A trion with unlike holes: a lower bound from the local energy, built term by term

Particles 1, 2 and 3 move with masses 2, 4 and 1 and charges 1, 1 and −1, and their centre of mass is at rest. The distances of 1 and 2 from 3 are a and b, and from each other u. Throughout, ∇² stands for Σ∇ᵢ²/mᵢ and ∇f·∇g for Σ∇ᵢf·∇ᵢg/mᵢ, summed over the moving particles. E is the ground-state energy. In units with ħ = 1, in which the Coulomb energy of unit charges at unit distance is 1,
  H = −∇²/2 + V, with V = −1/a − 1/b + 1/u.
A large variational calculation gives E ≈ −0.402591 (computed), and the continuum starts at −0.4. The task is to prove a lower bound without a basis set.

The configurations are |a − b| ≤ u ≤ a + b. The cosines of the triangle's angles at 1, 2 and 3 are c₁ = (a² + u² − b²)/(2au), c₂ = (b² + u² − a²)/(2bu) and c = (a² + b² − u²)/(2ab). The lowest state is unique and has no nodes, so it is a function of a, b and u. With Δ = ∇²,
  |∇a|² = 3/2, |∇b|² = 5/4, |∇u|² = 3/4, ∇a·∇b = c, ∇a·∇u = c₁/2, ∇b·∇u = c₂/4, Δa = 3/a, Δb = 5/(2b), Δu = 3/(2u).

The local energy of φ = exp(−S) is
  W = Hφ/φ = V + ΔS/2 − |∇S|²/2.
For any state ψ of this form, integration by parts gives ⟨ψ|H − W|ψ⟩ = ∫|∇ψ − ψ∇φ/φ|²/2 ≥ 0, so E ≥ inf W (Barta's inequality). Here S must be finite inside the region. It may have cusps, but no kink across a surface, which would add a delta function to W. W is concave in the coefficients of S, so optimizing them is a convex problem with one constraint for each configuration, and only a few constraints are active. Adding a multiple of f to S changes W at the rate Δf/2 − ∇S·∇f. It can raise the best bound by at most its coefficient times the sum of these rates, weighted by the active constraints' Lagrange multipliers. Limits are for ε → 0⁺. Where W diverges, the constraint is that its leading coefficient is not negative, and the rates are those of that coefficient. The rates use the printed coefficients. Multipliers and optimized values are only computed. The multipliers add up to 1, apart from those where W diverges, and negligible ones are left out. “Proved” means that W ≥ the bound, with its denominators cleared, was verified rigorously for all configurations by Bernstein subdivision. Proved bounds are rounded down, and the gaps and their percentages come from the bounds and E as printed.

Start with S = αa + βb + γu, for which
  W = (3α − 2)/(2a) + (5β − 4)/(4b) + (3γ + 4)/(4u) − 3α²/4 − 5β²/8 − 3γ²/8 − αβc − αγc₁/2 − βγc₂/4.
With γ = 0, β = 0.8 and α = 0.67, E ≥ −1.28 is proved, which leaves a gap of 0.88 to the computed E.
At the optimum, the active constraints are:
  (1) a = 1/ε + 5, b = 5, u = 1/ε (particle 1 far away, in line on the same side of 3): W → −3α²/4 − αβ − αγ/2 − 5β²/8 + βγ/4 − 3γ²/8 + β/4 − 1/5, multiplier 0.5
  (2) a = 5, b = 1/ε + 5, u = 1/ε (particle 2 far away, in line on the same side of 3): W → −3α²/4 − αβ + αγ/2 − 5β²/8 − βγ/4 − 3γ²/8 + 3α/10 − 1/5, multiplier 0.5
  (3) a = 5 + ε, b = ε, u = 5 (particle 2 at 3, in line on the same side of 3): εW → 5β/4 − 1, multiplier 1.2
  (4) a = ε, b = 5 + ε, u = 5 (particle 1 at 3, in line on the same side of 3): εW → 3α/2 − 1, multiplier 1.1
Constraint (1) lies on a = 1/ε + ℓ, b = ℓ, u = 1/ε for some ℓ, where
  W → (5β − 4)/(4ℓ) − 3(α + 2β/3 + γ/3)²/4 − 7(β − γ)²/24.

Each new term comes from a scan of simple ones, with constants sized from the variational wave function. Every candidate in turn is added, with all the coefficients roughly optimized, and one is picked by how much of the gap it closes, with a penalty for a long Δf. The other candidates shown are sampled afterwards, favouring those that gain, but leaving out any that beat it or nearly tie. Pairs of the candidates shown are tried too, though some may be skipped. A pair is kept only if it looks clearly better than those tried that include the term picked and have no tiny coefficient. The search also tries dropping a term that it added earlier, or changing any constant in it. These tries are reported only when they are adopted.

Round 1. About 170 candidates are tried for a term δf, including these:
  f = (u − a)²/(50 + a + u)², Δf = −6(u − a)/(a(50 + a + u)²) + 3(u − a)/(u(50 + a + u)²) + (9 − 4c₁)/(2(50 + a + u)²) − 6(u − a)²/(a(50 + a + u)³) − 3(u − a)²/(u(50 + a + u)³) + 6(u − a)/(50 + a + u)³ + 3(9 + 4c₁)(u − a)²/(2(50 + a + u)⁴).
  f = 1/(50 + a + b + u), Δf = −3/(a(50 + a + b + u)²) − 5/(2b(50 + a + b + u)²) − 3/(2u(50 + a + b + u)²) + (7 + 4c + 2c₁ + c₂)/(50 + a + b + u)³.
  f = ln(5 + b), Δf = 5/(2b(5 + b)) − 5/(4(5 + b)²).
  f = u²/(a + b), Δf = 9/(2(a + b)) − 3u²/(a(a + b)²) − 5u²/(2b(a + b)²) − u(2c₁ + c₂)/(a + b)² + u²(11 + 8c)/(2(a + b)³).
  f = ab/(a + b + u), Δf = 5a/(2b(a + b + u)) + 3b/(a(a + b + u)) + 2c/(a + b + u) − a(10 + 4c + c₂)/(2(a + b + u)²) − 3ab/(2u(a + b + u)²) − b(6 + 2c + c₁)/(a + b + u)² + ab(7 + 4c + 2c₁ + c₂)/(a + b + u)³.
  f = ln(5 + a − b + u), Δf = 3/(a(5 + a − b + u)) − 5/(2b(5 + a − b + u)) + 3/(2u(5 + a − b + u)) − (7 − 4c + 2c₁ − c₂)/(2(5 + a − b + u)²).
  f = a²/(20 + a), Δf = 9/(20 + a) − 9a/(20 + a)² + 3a²/(20 + a)³.
With all the coefficients optimized again:
  f | rates at (1), (2), (3), (4) | weighted sum | best δ | bound
  (u − a)²/(50 + a + u)² | 0, 0, 0, −0.0054 | −0.0059 | no gain (meaning under about 1% of what is left to gain)
  1/(50 + a + b + u) | 0, 0, −0.00035, −0.00042 | −0.00088 | no gain
  ln(5 + b) | −0.15, 0, 0.25, 0 | 0.23 | 0.14 | −1.26
  u²/(a + b) | 2.96, 3.45, −1.25, −1.5 | 0.055 | no gain
  ab/(a + b + u) | −0.71, −0.75, 0.63, 0.75 | 0.85 | 0.54 | −0.89
  ln(5 + a − b + u) | 0, 0.06, −0.083, 0.3 | 0.26 | 0.89 | −1.25
  a²/(20 + a) | −1.8, −0.50, 0, 0 | −1.2 | −0.024 | −1.26
Keep ab/(a + b + u), so that S = αa + βb + γu + δab/(a + b + u).
With δ = 0.5, γ = 0.2, β = 0.55 and α = 0.43, E ≥ −0.91 is proved, which leaves a gap of 0.51.
At the optimum, the active constraints are:
  (1) a = 2/ε, b = 1/ε, u = 1/ε (both far away, in line on the same side of 3): W → −3α²/4 − αβ − αγ/2 − αδ/2 − 5β²/8 + βγ/4 − 5βδ/8 − 3γ²/8 + γδ/8 − 5δ²/32, multiplier 1
  (2) a = 5 + ε, b = ε, u = 5 (particle 2 at 3, in line on the same side of 3): εW → 5β/4 + 5δ/8 − 1, multiplier 0.58
  (3) a = 0.45ε, b = ε, u = 1.45ε (both at 3, in line on opposite sides of 3): the coefficient of 1/ε in W, multiplier 0.47

Round 2. About 170 candidates are tried for a term ηf, including these:
  f = ln(1 + b), Δf = 5/(2b(1 + b)) − 5/(4(1 + b)²).
  f = (a − b)²/(30 + a + b)³, Δf = 6(a − b)/(a(30 + a + b)³) − 5(a − b)/(b(30 + a + b)³) + (11 − 8c)/(2(30 + a + b)³) − 9(a − b)²/(a(30 + a + b)⁴) − 15(a − b)²/(2b(30 + a + b)⁴) − 3(a − b)/(30 + a + b)⁴ + 3(11 + 8c)(a − b)²/(30 + a + b)⁵.
  f = (b − u)/(3 + a), Δf = 5/(2b(3 + a)) − 3/(2u(3 + a)) − 3(b − u)/(a(3 + a)²) + (c₁ − 2c)/(3 + a)² + 3(b − u)/(3 + a)³.
  f = (a − b)/(30 + u), Δf = 3/(a(30 + u)) − 5/(2b(30 + u)) − 3(a − b)/(2u(30 + u)²) + (c₂ − 2c₁)/(2(30 + u)²) + 3(a − b)/(2(30 + u)³).
  f = ln(3 + a + b), Δf = 3/(a(3 + a + b)) + 5/(2b(3 + a + b)) − (11 + 8c)/(4(3 + a + b)²).
  f = (b − u)²/(3 + b + u)², Δf = 5(b − u)/(b(3 + b + u)²) − 3(b − u)/(u(3 + b + u)²) + (4 − c₂)/(3 + b + u)² − 5(b − u)²/(b(3 + b + u)³) − 3(b − u)²/(u(3 + b + u)³) − 4(b − u)/(3 + b + u)³ + 3(4 + c₂)(b − u)²/(3 + b + u)⁴.
With all the coefficients optimized again:
  f | rates at (1), (2), (3) | weighted sum | best η | bound
  ln(1 + b) | 0, 1.3, 1.3 | 1.4 | 0.68 | −0.78
  (a − b)²/(30 + a + b)³ | 0, −0.00035, 0 | −0.00020 | no gain
  (b − u)/(3 + a) | 0, 0.16, 0.24 | 0.21 | 0.72 | −0.85
  (a − b)/(30 + u) | 0, −0.036, 0.069 | 0.012 | no gain
  ln(3 + a + b) | 0, 0.16, 1.5 | 0.80 | 1.4 | −0.50
  (b − u)²/(3 + b + u)² | 0, −0.32, 0 | −0.19 | no gain
Keep ln(3 + a + b), so that S = αa + βb + γu + δab/(a + b + u) + η ln(3 + a + b).
With η = 1.4, δ = 1.39, γ = 0.24, β = 0.11 and α = −0.026, E ≥ −0.498 is proved, which leaves a gap of 0.095.
At the optimum, the active constraints are:
  (1) a = 4.82, b = 1.35, u = 4.11 (51° apart as seen from 3): multiplier 0.79
  (2) a = 0.97, b = 0.87, u = 1.84 (in line on opposite sides of 3): multiplier 0.19
  (3) a = 1/ε², b = 1/ε, u = 1/ε² + 1/ε (both far away, in line on opposite sides of 3): W → −3α²/4 + αβ − αγ/2 + αδ/2 − 5β²/8 − βγ/4 − 5βδ/8 − 3γ²/8 − γδ/8 − 5δ²/32, multiplier 0.02
  (4) a = ε, b = 1/ε + ε, u = 1/ε (particle 1 at 3, particle 2 far away, in line on the same side of 3): εW → 3α/2 + 3δ/4 − 1, multiplier 0.15

Round 3. About 170 candidates are tried for a term ζf, including these:
  f = (a − b)²/(3 + a + b)³, Δf = 6(a − b)/(a(3 + a + b)³) − 5(a − b)/(b(3 + a + b)³) + (11 − 8c)/(2(3 + a + b)³) − 9(a − b)²/(a(3 + a + b)⁴) − 15(a − b)²/(2b(3 + a + b)⁴) − 3(a − b)/(3 + a + b)⁴ + 3(11 + 8c)(a − b)²/(3 + a + b)⁵.
  f = (a − b)³/(3 + u)², Δf = 9(a − b)²/(a(3 + u)²) − 15(a − b)²/(2b(3 + u)²) + 3(11 − 8c)(a − b)/(2(3 + u)²) − 3(a − b)³/(u(3 + u)³) + 3(a − b)²(c₂ − 2c₁)/(3 + u)³ + 9(a − b)³/(2(3 + u)⁴).
  f = a/(30 + b + u), Δf = 3/(a(30 + b + u)) − (2c + c₁)/(30 + b + u)² − 5a/(2b(30 + b + u)²) − 3a/(2u(30 + b + u)²) + a(4 + c₂)/(30 + b + u)³.
  f = (a − b)/(30 + u).
With all the coefficients optimized again:
  f | rates at (1), (2), (3), (4) | weighted sum | best ζ | bound
  (a − b)²/(3 + a + b)³ | 0.0066, 0.042, 0, 0 | 0.013 | 2.9 | −0.465
  (a − b)³/(3 + u)² | −0.057, 0.061, 6.2, 4.5 | 0.77 | 0.0070 | −0.492
  a/(30 + b + u) | −0.017, 0.042, 0, 0 | −0.0055 | −1.1 | −0.491
  (a − b)/(30 + u) | −0.012, 0.010, 0, 0 | −0.0076 | −0.54 | −0.493
Keep (a − b)²/(3 + a + b)³, so that S = αa + βb + γu + δab/(a + b + u) + η ln(3 + a + b) + ζ(a − b)²/(3 + a + b)³.
With ζ = 3, η = 1.15, δ = 1.35, γ = 0.2, β = 0.13 and α = −0.007, E ≥ −0.466 is proved, which leaves a gap of 0.063.

So far, S = −0.007a + 0.13b + 0.2u + 1.35ab/(a + b + u) + 1.15 ln(3 + a + b) + 3(a − b)²/(3 + a + b)³
gives E ≥ −0.466. The gap is 7.2% of the first one, and 2400% of the binding energy. Optimized, all the terms give −0.465, and leaving out one that was added earlier would give:
  without ab/(a + b + u): −1.27
  without ln(3 + a + b): −0.89

The search went further. Those steps are left out, as each gained little or was not proved, but they did lead to a better bound. The best one proved is E ≥ −0.457, which leaves a gap of 0.054, and comes from
  S = −0.056a + 0.117b + 0.2u + 1.45ab/(a + b + u) + 1.27 ln(3 + a + b) + 4(a − b)²/(3 + a + b)³ + 0.014(a − b)³/(3 + u)².